Barta bounds for the 2sσ level of BeLi⁶⁺ at R = 1.5

An electron in ℝ³ has H = −½Δ − 4/r_A − 3/r_B in atomic units, with A and B fixed 1.5 apart. With ξ = (r_A+r_B)/1.5 and η = (r_B−r_A)/1.5, 2sσ is f(ξ)g(η), where f has one node and g has no node. We enclose its energy E without any integral.

Bounds are rounded outwards (lower ones down, upper ones up). Gaps come from the printed bounds.

For E = −(8/9)p², 2r_Ar_B(H−E) acts on fg as the sum of
X = −(ξ²−1)∂² − 2ξ∂ + p²(ξ²−1) − 10.5ξ and Y = −(1−η²)∂² + 2η∂ + p²(1−η²) − 1.5η.
X's second eigenvalue α and Y's lowest β grow with p and cancel at 2sσ, so α + β ≥ 0 at some p proves E ≥ −(8/9)p². Barta's inequality, applied between the nodes, keeps them within the ranges of Xf/f and Yg/g for trial functions with the right numbers of nodes. These ratios have poles unless Xf and Yg vanish at the nodes.

From below, take p = 1.98, t = (ξ−1)/(ξ+1) in [0,1), and f = (ξ+1)^(1.66) e^(−1.98ξ)h(t). Then Xf/f has the term (3.96×2.66 − 10.5)ξ ≥ 0.0336, and the rest is −8.234 − 2.756t − [t(1−t)²h″ + (1 − 6.6t − 2.32t²)h′]/h. Put h = (t−0.145)exp(∫v dt) with v ≈ 0.027, which makes Xf vanish at 0.145. That makes the rest
−1.364 − 0.155t + 0.010t² − 0.0007t³,
which runs from −1.364 at t = 0 to −1.510 at 1. Adding the ξ term's 0.0336, α ≥ −1.48.
Put g = exp(∫v dη) with v = 0.82 + 0.81η. Then Yg/g = 3.920 − 1.5η − 3.920η² − (1−η²)(1.482 + 1.328η + 0.656η²) + 2η(0.82 + 0.81η)
= 2.438 − 1.188η − 1.474η² + 1.328η³ + 0.656η⁴,
whose turning and end values are 1.480 at η = −1, 2.631 at −0.30, 1.485 at 0.76 and 1.760 at 1. So β ≥ 1.48, α + β ≥ 0, and E ≥ −(8/9)(1.98)² ≥ −3.49. Here and below, coefficients are shown rounded, but each step and value uses the exact ones.

From above, take p = 1.935, and f = (ξ+1)^(1.71) e^(−1.935ξ)h(t). Then Xf/f has the term (3.87×2.71 − 10.5)ξ ≤ −0.0123, and the rest is −8.3277 − 2.9241t − [t(1−t)²h″ + (1 − 6.32t − 2.42t²)h′]/h. Put h = (t−0.151)exp(∫v dt) with v ≈ 0.0436, which makes Xf vanish at 0.151. That makes the rest
−1.7488 − 0.0689t + 0.0221t² − 0.0019t³,
which runs from −1.7488 at t = 0 to −1.7975 at 1. Adding the ξ term's −0.0123, α ≤ −1.761.
Put g = exp(∫v dη) with v = 1.4 + 0.21η. Then Yg/g = 3.7442 − 1.5η − 3.7442η² − (1−η²)(2.17 + 0.588η + 0.0441η²) + 2η(1.4 + 0.21η)
= 1.5742 + 0.712η − 1.1983η² + 0.588η³ + 0.0441η⁴,
whose turning and end values are −0.8800 at η = −1, 1.7074 at 0.46, 1.6959 at 0.78 and 1.7200 at 1. So β ≤ 1.720, α + β ≤ −0.041, and E ≤ −(8/9)(1.935)² ≤ −3.328.

At p = 1.98, α's floor −1.48 becomes −4.42 with the node 0.145 at 0.135 and −2.11 with the node 0.145 at 0.155. At p = 1.98, β's floor 1.48 becomes 0.12 without the coefficient 0.82 and −0.14 without the coefficient 0.81. Without (ξ+1)^(1.66), Xf/f would fall like −6.54ξ and give no bound.

Tuning p, the nodes and the polynomials in the two exponents, of the listed degrees in t and η, gives these bounds on E. It starts from a fit to the finite-difference results below. The slack is how far the floors lie under α and β at the true p.
degrees | lower | upper | gap/(−E) | slack under α, β | time
1, 0 | −4.66 | −2.82 | 55% | 0.0007, 3 | 80 ms
1, 1 | −4.00 | −3.32 | 20% | 0.0007, 2 | 80 ms
2, 2 | −3.441 | −3.349 | 2.7% | 3×10⁻⁵, 0.2 | 0.1 s
2, 3 | −3.377 | −3.359 | 0.53% | 3×10⁻⁵, 0.03 | 0.1 s
3, 4 | −3.3677 | −3.3648 | 0.086% | <10⁻⁶, 0.005 | 0.1 s
4, 6 | −3.36655 | −3.36588 | 0.020% | <10⁻⁶, 0.001 | 0.1 s
5, 8 | −3.366260 | −3.366159 | 0.0030% | <10⁻⁶, 0.0002 | 0.2 s

Finite differences, uncertified, give E ≈ −3.36621 and α = −β ≈ −1.675, with f vanishing at t ≈ 0.150. At degree 2, the best Yg/g touches its floor at −1.00 (weight 0.11) and 0.75 (weight 0.89), the weights being the Lagrange multipliers of the search for the highest floor. As a distribution these have ⟨η⟩ = 0.56 and ⟨η²⟩ = 0.61, against the true 0.62 and 0.54.